A donor with 21 nuclei, in a field

An electron spin 1/2 has H = 90 Sᶻ + Σ A S·I (model values, MHz) with 1 × ⁷⁵As (I = 3/2, A = 40), 2 × ²⁹Si (I = 1/2, A = 12), 2 × ²⁹Si (I = 1/2, A = 10), 4 × ²⁹Si (I = 1/2, A = 3) and 12 × ²⁹Si (I = 1/2, A = 1). Bound the lowest energy E at M = Sᶻ + Σ Iᶻ = −5, 0 and 6.

Bounds are rounded outwards (lower ones down, upper ones up), and the pieces' minima and the coefficients in Hψ/ψ are rounded down. Gains and percentages come from the printed bounds.

A star of bonds has no sign problem, so by Perron–Frobenius each group's total spin K is maximal in the lowest state, K = (3/2, 1, 1, 2, 6). Give each a piece A S·K + βSᶻ − μm, with m = Sᶻ + Kᶻ. These sum to H − μM if Σβ = 90 + 4μ, and then E ≥ μM + the sum of their minima. Their lower Breit–Rabi levels are −A/4 − μm − ½√(A²(K+½)² + 2Aβm + β²), or AK/2 ± β/2 − μm in the stretched states m = ±(K+½). With μ = 0, β = (55, 17, 14, 4, 0) gives E ≥ −68.790 − 17.292 − 14.343 − 5.953 − 3.500 = −109.878 at every M.

Barta's bound is E ≥ min Hψ/ψ for any ψ > 0, with the off-diagonal elements made negative. View a group as 2K qubits with n up, and take ψ = Π zⁿ. To the diagonal energy, flip-flops add −Σ|A|z(2K − n)/2 with the electron up, and −Σ|A|n/(2z) with it down.

M = −5. The basis state Sᶻ = −1/2, Kᶻ = (3/2, 1, 1, −2, −6) gives E ≤ −(90 + 40×3/2 + 12×1 + 10×1 − 3×2 − 1×6)/2 = −80. With μ = −3.3 the minima are:
  A = 40, β = 39, at m = 1: −10 + 3.3 − ½√(80² + 3120 + 39²) ≥ −59.239
  A = 12, β = 13, at m = 1/2: −3 + 1.65 − ½√(18² + 156 + 13²) ≥ −14.088
  A = 10, β = 13, at m = 1/2: −2.5 + 1.65 − ½√(15² + 130 + 13²) ≥ −12.296
  A = 3, β = 8, at m = −5/2 (stretched): 3 − 4 − 8.25 ≥ −9.250
  A = 1, β = 3.8, at m = −13/2 (stretched): 3 − 1.9 − 21.45 ≥ −20.350
So E ≥ −59.239 − 14.088 − 12.296 − 9.250 − 20.350 + 16.5 = −98.723. With z = (1.6, 1.6, 1.6, 0.22, 0.065), Hψ/ψ is at least:
  electron up, Σn = 6: −134.91 + 52n₁ + 15.6n₂ + 13n₃ + 1.83n₄ + 0.532n₅, least at (0, 0, 0, 0, 6): −131.718
  electron down, Σn = 7: 2 − 32.5n₁ − 9.75n₂ − 8.125n₃ − 8.319n₄ − 8.193n₅, least at (3, 2, 0, 2, 0): −131.638
So E ≥ −131.718 by Barta. Diagonalizing 268 states certifies [−88.9010, −88.9009], with ⟨Kᶻ⟩ ≈ (1.44, 0.99, 0.99, −1.98, −6.00).

M = 0. The basis state Sᶻ = −1/2, Kᶻ = (3/2, 1, 1, 2, −5) gives E ≤ −(90 + 40×3/2 + 12×1 + 10×1 + 3×2 − 1×5)/2 = −86.5. With μ = −0.8 the minima are:
  A = 40, β = 44, at m = 1: −10 + 0.8 − ½√(80² + 3520 + 44²) ≥ −63.643
  A = 12, β = 15, at m = 1/2: −3 + 0.4 − ½√(18² + 180 + 15²) ≥ −16.100
  A = 10, β = 12, at m = 1/2: −2.5 + 0.4 − ½√(15² + 120 + 12²) ≥ −13.157
  A = 3, β = 6, at m = 1/2: −0.75 + 0.4 − ½√(7.5² + 18 + 6²) ≥ −5.600
  A = 1, β = 9.8, at m = −11/2: −0.25 − 4.4 − ½√(6.5² − 107.8 + 9.8²) ≥ −7.411
So E ≥ −63.643 − 16.100 − 13.157 − 5.600 − 7.411 = −105.911. With z = (1.6, 1.6, 1.6, 1.6, 1.6), Hψ/ψ is at least:
  electron up, Σn = 11: −152.4 + 52n₁ + 15.6n₂ + 13n₃ + 3.9n₄ + 1.3n₅, least at (0, 0, 0, 0, 11): −138.1
  electron down, Σn = 12: 2 − 32.5n₁ − 9.75n₂ − 8.125n₃ − 2.438n₄ − 0.813n₅, least at (3, 2, 2, 4, 1): −141.815
So E ≥ −141.815 by Barta. Diagonalizing 360 states certifies [−94.7397, −94.7396], with ⟨Kᶻ⟩ ≈ (1.45, 1.00, 1.00, 1.99, −4.99).

M = 6. The basis state Sᶻ = −1/2, Kᶻ = (3/2, 1, 1, 2, 1) gives E ≤ −(90 + 40×3/2 + 12×1 + 10×1 + 3×2 + 1×1)/2 = −89.5. With μ = −0.4 the minima are:
  A = 40, β = 48, at m = 1: −10 + 0.4 − ½√(80² + 3840 + 48²) ≥ −65.600
  A = 12, β = 16, at m = 1/2: −3 + 0.2 − ½√(18² + 192 + 16²) ≥ −16.693
  A = 10, β = 13, at m = 1/2: −2.5 + 0.2 − ½√(15² + 130 + 13²) ≥ −13.746
  A = 3, β = 3, at m = 3/2: −0.75 + 0.6 − ½√(7.5² + 27 + 3²) ≥ −4.953
  A = 1, β = 8.4, at m = −1/2: −0.25 − 0.2 − ½√(6.5² − 8.4 + 8.4²) ≥ −5.560
So E ≥ −65.600 − 16.693 − 13.746 − 4.953 − 5.560 − 2.4 = −108.952. With z = (1.86, 1.96, 2.55, 10.8, 34.5), Hψ/ψ is at least:
  electron up, Σn = 17: −434.42 + 57.2n₁ + 17.76n₂ + 17.75n₃ + 17.7n₄ + 17.75n₅, least at (0, 0, 2, 4, 11): −132.87
  electron down, Σn = 18: 2 − 30.753n₁ − 9.062n₂ − 6.961n₃ − 1.639n₄ − 0.515n₅, least at (3, 2, 2, 4, 7): −132.466
So E ≥ −132.87 by Barta. Diagonalizing 211 states certifies [−97.5204, −97.5203], with ⟨Kᶻ⟩ ≈ (1.45, 0.99, 1.00, 1.99, 1.02).

Each bound's distance from the upper end of E's enclosure, relative to that end's gain below the basis state. The last two bounds optimize a log ψ that is quadratic in the n's:
M | gain | pieces | Barta | quadratic, lower | quadratic, upper
−5 | 8.9009 | 110% | 481% | −89.48 (6.5%) | −88.9002 (<0.01%)
0 | 8.2396 | 136% | 571% | −95.71 (12%) | −94.7378 (0.022%)
6 | 8.0203 | 143% | 441% | −98.49 (12%) | −97.5195 (<0.01%)